Three-index conditions on a few orbitals: 1,2-dioxetane (C₂H₄O₂), (6e, 6o)

The model geometry is C2v, with these bond lengths in Å: C1–C2 1.52; C1–O2, C2–O1 1.44; O1–O2 1.43; C1–H1, C1–H2, C2–H3, C2–H4 1.09. Angle: H1–C1–C2 117°. Dihedrals: H1–C1–C2–O1 −113°, O2–C1–C2–O1 0°. H is the Coulomb Hamiltonian of 6 electrons in the 6 natural orbitals of a ¹A₁ CASSCF/cc-pVDZ solution, with 13 inner orbitals (5 a₁, 2 a₂, 2 b₁, 4 b₂) kept full. This finite model is defined by its integrals in double precision, and its lower bounds say nothing about the continuum.

Orbitals (C2v labels; main atomic weights):
1 (a₁): mixed; O 2p 61%, C 2p 34%
2 (b₂): mixed; O 2p 62%, C 2p 28%
3 (a₁): σ(O1–O2); O 2p 96%
4 (b₂): σ*(O1–O2); O 2p 87%, O 2s 10%
5 (a₁): σ*(C–O); C 2p 45%, O 2p 26%, non-valence 10%
6 (b₂): σ*(C–O); C 2p 45%, O 2p 27%

The determinant Φ with occupations |222000⟩ lies at −227.6461 hartree. E is H's lowest singlet eigenvalue, in millihartree (mEh) from there, and −E will be called the correlation energy. On which orbitals must T1 and T2′ be imposed to mend the DQG lower bound?

Energy bounds are rounded outwards (lower ones down, upper ones up). The gaps and percentages that follow come from the printed numbers.

⟨H⟩ is linear in the one- and two-electron density matrices (the moments), so its minimum under conditions that every state obeys is a lower bound, here certified in interval arithmetic. The minimizing moments are called the optimum. With annihilators a, occupations n = a†a and their total N, ⟨B†B⟩ ≥ 0 for any linear combination B of monomials aa (D), a†a† (Q) or a†a (G). For aaa (T1) or a†aa (T2), the three-electron terms cancel in ⟨B†B + BB†⟩ ≥ 0. T2′ is ⟨B†B + CC†⟩ ≥ 0, where C is of type a†aa and B adds single annihilators to it. The moments are spin-invariant, and obey the sum rules ⟨X(N − 6)⟩ = ⟨XS_z⟩ = 0 for X = 1 or a†a.

Full CI (92 ¹A₁ functions) gives a state Ψ with the leading weights |222000⟩ 0.940, |220200⟩ 0.026, |112011⟩ 0.011, |211110⟩ 0.0062, |121101⟩ 0.0034, |202002⟩ 0.0034 and occupations 1.976, 1.968, 1.935, 0.065, 0.031, 0.026. Ψ proves E ≤ −110.682 and is numerically exact, so a lower bound's gap to that is its own slack. DQG gives E ≥ −116.57 in 0.2 s, a gap of 5.888 mEh, or 5.3% of the correlation energy.

Restricted to k orbitals, T1 and T2′ are matrices with one row for each operator, or k(2k² − k + 1) spin-adapted rows. The DQG optimum, with (uncertified) occupations 1.973, 1.964, 1.931, 0.069, 0.035, 0.028, violates them by over 10⁻⁵ on 2 of the 15 pairs, 10 of the 20 triples and 14 of the 15 quadruples of orbitals. An eigenvalue is the least value of a condition's mean square over B with coefficients of norm 1. Each line below adds the conditions on one of the most violated sets to DQG, or on all sets of a size at once, as separate matrices.
orbitals | rows | lowest eigenvalue | E ≥ | DQG gap closed
{3,4} | 14 | −0.00016 | −116.57 | 0%
{2,4} | 14 | −0.00013 | −116.57 | 0%
{3,4,6} | 48 | −0.0017 | −116.36 | 3.6%
{1,2,4} | 48 | −0.0015 | −116.54 | 0.5%
{2,3,4} | 48 | −0.0013 | −116.35 | 3.7%
{1,3,4,6} | 116 | −0.0057 | −114.91 | 28%
{2,3,4,5} | 116 | −0.0051 | −115.14 | 24%
{1,2,3,4} | 116 | −0.0022 | −115.63 | 16%
{3,4,5,6} | 116 | −0.0020 | −116.04 | 9.0%
all pairs | 210 | – | −116.57 | 0%
all triples | 960 | – | −116.01 | 9.5%
all quadruples | 1740 | – | −113.95 | 44%

Now grow the best of those quadruples, 1 [mixed], 3 [σ(O1–O2)], 4 [σ*(O1–O2)] and 6 [σ*(C–O)], by adding each time the orbital that exposes the lowest eigenvalue. The DQG optimum violates T1 on the set. Take B₁ = a₆↑a₃↓a₃↑ and B₂ = a₄↑a₃↑a₁↓ (braces are anticommutators).
rounded mean of | Ψ | DQG
{B₁†, B₁} = n₃↑n₃↓n₆↑ + (1−n₃↑)(1−n₃↓)(1−n₆↑) = 1 − n₃↑ − n₃↓ − n₆↑ + n₃↑n₃↓ + n₃↑n₆↑ + n₃↓n₆↑ | 0.0370 | 0.0347
{B₂†, B₂} = n₁↓n₃↑n₄↑ + (1−n₁↓)(1−n₃↑)(1−n₄↑) | 0.0011 | −0.0002
{B₁†, B₂} = −[n₃↑ + (1−n₃↑)]a†₃↓a†₆↑a₄↑a₁↓ = −a†₃↓a†₆↑a₄↑a₁↓ | 0.0035 | 0.0063
The last column's −0.0002 for B₂ is already impossible, and the cross term makes it worse. For B = B₁ − 4B₂, ⟨B†B + BB†⟩ = 0.0347 − 16×0.0002 − 8×0.0063 = −0.0189, against 0.0266 in Ψ.
The DQG optimum violates T2′ on the set. Take B₁ = a†₄↓a₄↑a₁↓ and B₂ = a†₆↑a₄↑a₃↑.
rounded mean of | Ψ | DQG
{B₁†, B₁} = n₁↓n₄↑(1−n₄↓) + (1−n₁↓)(1−n₄↑)n₄↓ = n₄↓ + n₁↓n₄↑ − n₁↓n₄↓ − n₄↑n₄↓ | 0.0045 | 0.0033
{B₂†, B₂} = n₃↑n₄↑(1−n₆↑) + (1−n₃↑)(1−n₄↑)n₆↑ | 0.0012 | −0.0003
{B₁†, B₂} = −[n₄↑ + (1−n₄↑)]a†₁↓a†₆↑a₄↓a₃↑ = −a†₁↓a†₆↑a₄↓a₃↑ | −0.0003 | −0.0026
The last column's −0.0003 for B₂ is already impossible, and the cross term makes it worse. For B = B₁ + B₂, ⟨B†B + BB†⟩ = 0.0033 − 0.0003 − 2×0.0026 = −0.0022, against 0.0051 in Ψ. With 116 rows on {1,3,4,6} (0.2 s), E ≥ −114.91: 28% of the DQG gap is closed.

Adding orbital 2 or 5 would expose an eigenvalue of −0.0032 or −0.0023, so 2 [mixed] is next. The previous optimum violates T1 on the enlarged set. Take B₁ = a₄↓a₃↑a₂↑ and B₂ = a₄↑a₃↑a₂↓.
rounded mean of | Ψ | optimum
{B₁†, B₁} = n₂↑n₃↑n₄↓ + (1−n₂↑)(1−n₃↑)(1−n₄↓) = 1 − n₂↑ − n₃↑ − n₄↓ + n₂↑n₃↑ + n₂↑n₄↓ + n₃↑n₄↓ | 0.0034 | 0.0028
{B₂†, B₂} = n₂↓n₃↑n₄↑ + (1−n₂↓)(1−n₃↑)(1−n₄↑) | 0.0011 | 0.0003
{B₁†, B₂} = [n₃↑ + (1−n₃↑)]a†₂↑a†₄↓a₄↑a₂↓ = a†₂↑a†₄↓a₄↑a₂↓ | 0.0009 | 0.0018
In the last column the cross term's size exceeds the Cauchy–Schwarz limit √(0.0028×0.0003) = 0.0009. For B = B₁ − 2B₂, ⟨B†B + BB†⟩ = 0.0028 + 4×0.0003 − 4×0.0018 = −0.0032, against 0.0042 in Ψ.
The previous optimum violates T2′ on the enlarged set. Take B₁ = a†₂↓a₃↑a₂↑, B₂ = a†₁↓a₃↑a₁↑ and B₃ = a†₄↓a₄↑a₃↑.
rounded mean of | Ψ | optimum
{B₁†, B₁} = n₂↑(1−n₂↓)n₃↑ + (1−n₂↑)n₂↓(1−n₃↑) = n₂↓ − n₂↑n₂↓ + n₂↑n₃↑ − n₂↓n₃↑ | 0.0072 | 0.0063
{B₂†, B₂} = n₁↑(1−n₁↓)n₃↑ + (1−n₁↑)n₁↓(1−n₃↑) | 0.0065 | 0.0053
{B₃†, B₃} = n₃↑n₄↑(1−n₄↓) + (1−n₃↑)(1−n₄↑)n₄↓ | 0.0010 | 0.0011
{B₁†, B₂} = [n₃↑ + (1−n₃↑)]a†₁↓a†₂↑a₂↓a₁↑ = a†₁↓a†₂↑a₂↓a₁↑ | −0.0053 | −0.0050
{B₁†, B₃} = −[n₃↑ + (1−n₃↑)]a†₂↑a†₄↓a₄↑a₂↓ = −a†₂↑a†₄↓a₄↑a₂↓ | −0.0009 | −0.0018
{B₂†, B₃} = −[n₃↑ + (1−n₃↑)]a†₁↑a†₄↓a₄↑a₁↓ = −a†₁↑a†₄↓a₄↑a₁↓ | −0.0005 | −0.0007
For B = B₁ + B₂ + B₃, the last column gives ⟨B†B + BB†⟩ = 0.0063 + 0.0053 + 0.0011 − 2×0.0050 − 2×0.0018 − 2×0.0007 = −0.0023, against 0.0013 in Ψ. With 230 rows on {1,2,3,4,6} (0.4 s), E ≥ −114.31: 38% of the DQG gap is closed.

Orbital 5 [σ*(C–O)] comes last. The previous optimum violates T1 on the enlarged set. Take B₁ = a₅↓a₃↑a₂↑ and B₂ = a₄↑a₃↓a₃↑.
rounded mean of | Ψ | optimum
{B₁†, B₁} = n₂↑n₃↑n₅↓ + (1−n₂↑)(1−n₃↑)(1−n₅↓) = 1 − n₂↑ − n₃↑ − n₅↓ + n₂↑n₃↑ + n₂↑n₅↓ + n₃↑n₅↓ | 0.0070 | 0.0074
{B₂†, B₂} = n₃↑n₃↓n₄↑ + (1−n₃↑)(1−n₃↓)(1−n₄↑) | 0.0005 | 0.0008
{B₁†, B₂} = −[n₃↑ + (1−n₃↑)]a†₂↑a†₅↓a₄↑a₃↓ = −a†₂↑a†₅↓a₄↑a₃↓ | 0.0006 | 0.0033
In the last column the cross term's size exceeds the Cauchy–Schwarz limit √(0.0074×0.0008) = 0.0024. For B = B₁ − 2B₂, ⟨B†B + BB†⟩ = 0.0074 + 4×0.0008 − 4×0.0033 = −0.0026, against 0.0066 in Ψ.
The previous optimum violates T2′ on the enlarged set. Take B₁ = a†₃↓a₃↑a₂↑ and B₂ = a†₅↓a₄↑a₃↑.
rounded mean of | Ψ | optimum
{B₁†, B₁} = n₂↑n₃↑(1−n₃↓) + (1−n₂↑)(1−n₃↑)n₃↓ = n₃↓ + n₂↑n₃↑ − n₂↑n₃↓ − n₃↑n₃↓ | 0.0036 | 0.0039
{B₂†, B₂} = n₃↑n₄↑(1−n₅↓) + (1−n₃↑)(1−n₄↑)n₅↓ | 0.0008 | 0.0009
{B₁†, B₂} = −[n₃↑ + (1−n₃↑)]a†₂↑a†₅↓a₄↑a₃↓ = −a†₂↑a†₅↓a₄↑a₃↓ | 0.0006 | 0.0033
In the last column the cross term's size exceeds the Cauchy–Schwarz limit √(0.0039×0.0009) = 0.0019. For B = B₁ − B₂, ⟨B†B + BB†⟩ = 0.0039 + 0.0009 − 2×0.0033 = −0.0018, against 0.0032 in Ψ. With 402 rows on {1,2,3,4,5,6} (1.0 s), E ≥ −111.064: 94% of the DQG gap is closed, and 0.382 mEh (0.35% of the correlation energy) is left.

Leaving one orbital out loses part of the full gain, from DQG to T1 and T2′ on all orbitals:
orbital | occupation in Ψ | E ≥ | share of the full gain lost
1 [mixed] | 1.976 | −114.70 | 66%
2 [mixed] | 1.968 | −114.66 | 65%
3 [σ(O1–O2)] | 1.935 | −115.09 | 73%
4 [σ*(O1–O2)] | 0.065 | −115.18 | 75%
5 [σ*(C–O)] | 0.031 | −114.31 | 59%
6 [σ*(C–O)] | 0.026 | −114.34 | 59%